The spin of four strongly repelling electrons on a seven-site cluster with 12 bonds

The seven sites have one orbital each, and the 12 bonds are 1–2–3–4–5, 6–7, 1–5, 1–6, 1–7, 2–6, 2–7, 3–6 and 3–7. The Hamiltonian is H = −t Σ hᵢⱼ + U Σ nᵢ↑nᵢ↓, where hᵢⱼ = Σσ (c†ᵢσ cⱼσ + h.c.) hops along a bond. Here t = 1, so energies are in units of t.

This finite Hubbard model holds four electrons, and E(S) is its lowest energy with total spin S. Which spin does the ground state have at large U, and from which U on can that be proved?

Each U that suffices for the proof is rounded up, as are bounds marked ≤. Ratios come from the printed numbers.

The one-electron levels are −3.76372, −1.12525, −0.61803, 1 (twice), 1.61803 and 1.88897. The fully polarized state fills the lowest four, for an energy of −4.5070 at any U. Let T be the hopping, P project on states with no doubly occupied site, and Q = 1 − P. At U = ∞ only PTP is left.

S | multiplets in P | in Q | lowest of T | lowest of PTP
0 | 70 | 126 | −9.7779 | −6.1137
1 | 105 | 105 | −9.2707 | −6.4826
2 | 35 | 0 | −4.5070 | −4.5070

The triplet wins at U = ∞, and since that state feels no repulsion, its energy E* ≈ −6.4826 is an upper bound at every U. For another spin, let γ be the height of PTP above E*, and κ the depth of T below E*, so that Q(H − E*)Q ≥ U − κ. With B = QTP, the Schur complement shows that this spin lies above E* once U > κ + ‖B(PTP − E*)⁻¹B†‖, and more crudely once U > κ + ‖B‖²/γ. For S = 0 the crude value is about 3.2953 + 22.35/0.3689. Keeping all of QHQ gives the exact U at which the spin passes E*. Each value is rounded up and verified (0.02 s in all), and covers every larger U. S = 2 has no states in Q, and stays above E*.

S | κ | γ | ‖B‖² | U that suffices: crude | with the resolvent | with all of QHQ
0 | 3.2953 | 0.3689 | 22.35 | 63.9 | 50.5 | 43

So the ground state is a triplet for every U ≥ 43. The crude test asks for 1.49 times that, and the resolvent for 1.17 times. The triplet's own energy is lower at finite U, and an upper bound found at one U holds for all smaller U. Using it in place of E* extends the proof a step at a time.

from U | E(1) ≤ | first other spin to reach it | proved down to U
43 | −6.8239 | 0 | 20.4
20.4 | −7.1340 | 0 | 12.8
12.8 | −7.4139 | 0 | 9.05
9.05 | −7.6583 | 0 | 6.87
6.87 | −7.8645 | 0 | 5.5
5.5 | −8.0318 | 0 | 4.6
4.6 | −8.1629 | 0 | 3.99
3.99 | −8.2634 | 0 | 3.58

Together these prove S = 1 for all U ≥ 3.58, where we stop. Uncertified values of E(S) − E*, for the spins that depend on U, are:

U | S = 0 | S = 1
1 | −2.713 | −2.464
2 | −2.273 | −2.193
5 | −1.470 | −1.620
10 | −0.846 | −1.103
20 | −0.350 | −0.662
50 | 0.048 | −0.297
100 | 0.203 | −0.155

Other electron numbers N < 7 go the same way. Near ties at U = ∞ are left undecided.

N | E* | other S | κ | γ | ‖B‖² | U with the resolvent | with all of QHQ
2 | −5.9775 (S = 0) | 1 | −1.0885 | 1.0885 | 0.00 | 0 | 0
3 | −6.6765 (S = 1/2) | 3/2 | −1.1695 | 1.1695 | 0.00 | 0 | 0
5 | −4.7202 (S = 1/2) | 3/2 | 3.5505 | 0.1275 | 16.78 | 132 | 125
5 | the same | 5/2 | −1.2132 | 1.2132 | 0.00 | 0 | 0
6 | −2.616 (S = 0 or 1, within 0.01) | – | – | – | – | – | –